9 repelling beads joined by 10 springs

Classical beads a to i move in a plane. Each of the springs ab, bc, bh, bi, cd, de, ef, eg, ei, gh has the energy r²/2, and each of the 36 pairs of beads adds 1/r, r being their distance. Springs can cross. Enclose the lowest energy E₀.

Bounds are rounded outwards (lower ones down, upper ones up), the best c down, and energies in other dimensions up. Unless stated otherwise, gaps come from the printed bounds.

For any w > 0, 1/r ≥ m(w) − wr²/2 with m = (3/2)w^(1/3), and equality at w = 1/r³. Giving each pair a weight w leaves Σ m(w) plus a quadratic form in the positions, with the matrix Ω = L − L(w), where L is the springs' graph Laplacian and L(w) that of the weights. So Ω ⪰ 0 proves E₀ ≥ Σ m(w).

Equal weights. The degrees are 1, 4, 2, 2, 4, 1, 2, 2, 2, and det(λ − L) = λ(λ − 1)²(λ − 3)(λ² − 7λ + 9)(λ³ − 8λ² + 16λ − 7). Its lowest nonzero root, 0.6086, must cover the eigenvalue 9w of L(w), so w = 0.06762 (rounded down) and E₀ ≥ 21.99.

Paths. There are 10, 17, 8, 1 pairs at graph distances D = 1, 2, 3, 4. Try w = c/D³. By Cauchy–Schwarz a pair's r² is at most D times the sum of r² along a shortest path, so it loads each spring there by c/D², shared equally among such paths. The loads, divided by c, are
bi ei: 1 + 4/4 + 2/9 + 1/16 = 2.2847
bc bh de eg: 1 + 4/4 + 2/9 = 2.2222
ab ef: 1 + 3/4 + 3/9 + 1/16 = 2.1458
cd gh: 1 + 2/4 + 3/9 = 1.8333
Loads up to 1 keep Ω ⪰ 0, so c ≈ 0.4377. The unrounded c gives m ≈ 1.1389, 0.5694, 0.3796, 0.2847 and E₀ ≥ 24.39. Testing Ω directly allows c = 0.5375, for 26.11.

Free weights. E is convex in the Gram matrix of the beads, so its minimum in 8 dimensions is easy to find, and its unrounded distances give the best w, here rounded down.
pairs | D | r | w | m | r in 2D
ab ef | 1 | 1.322 | 0.433 | 1.1348 | 1.31
bc bh de eg | 1 | 1.391 | 0.371 | 1.0778 | 1.45
bi ei | 1 | 1.358 | 0.399 | 1.1043 | 1.21
cd gh | 1 | 1.243 | 0.521 | 1.2070 | 1.30
ac ah df fg | 2 | 2.307 | 0.0814 | 0.6501 | 2.30
ai fi | 2 | 2.482 | 0.0653 | 0.6040 | 2.52
bd bg ce eh | 2 | 2.185 | 0.0958 | 0.6864 | 2.29
be | 2 | 2.285 | 0.0838 | 0.6564 | 2.42
ch dg | 2 | 2.334 | 0.0786 | 0.6425 | 2.68
ci di gi hi | 2 | 1.843 | 0.159 | 0.8126 | 1.49
ad ag cf fh | 3 | 3.373 | 0.026 | 0.4444 | 3.44
ae bf | 3 | 3.589 | 0.0216 | 0.4177 | 3.73
cg dh | 3 | 2.644 | 0.054 | 0.5670 | 2.98
af | 4 | 4.874 | 0.00863 | 0.3077 | 5.04
Ω has the diagonal 0.257, 2.129, 0.613, 0.613, 2.129, 0.257, 0.613, 0.613, 0.435, and exact elimination finds only the positive pivots 0.257, 0.876, 0.357, 0.116, 0.09, 0.04, 0.007, 0.002. So E₀ ≥ 27.00. Weights of 14 digits (<0.01 s) give 27.01, and with the best of 150 descents in 2D,
27.01 ≤ E₀ ≤ 27.26.

Relative to the upper bound, the gap is 19% with equal weights, 11% with paths, 4.2% with the best c and 0.92% with free weights. The relaxed optimum spans 3 dimensions (numerically), with Σx² = 16.0, 5.45, 1.79 along its principal axes. The trial has Σx² = 17.3, 7.17. Of the gap, from unrounded values, 0.5% is the quadratic form Ω, and the tangents lose 99.5%, led by the rows of ci (59.5%), bi (12.1%) and ch (10.8%). The best energies found in 1D (34.19) and in 3D (27.02) obey the same bound.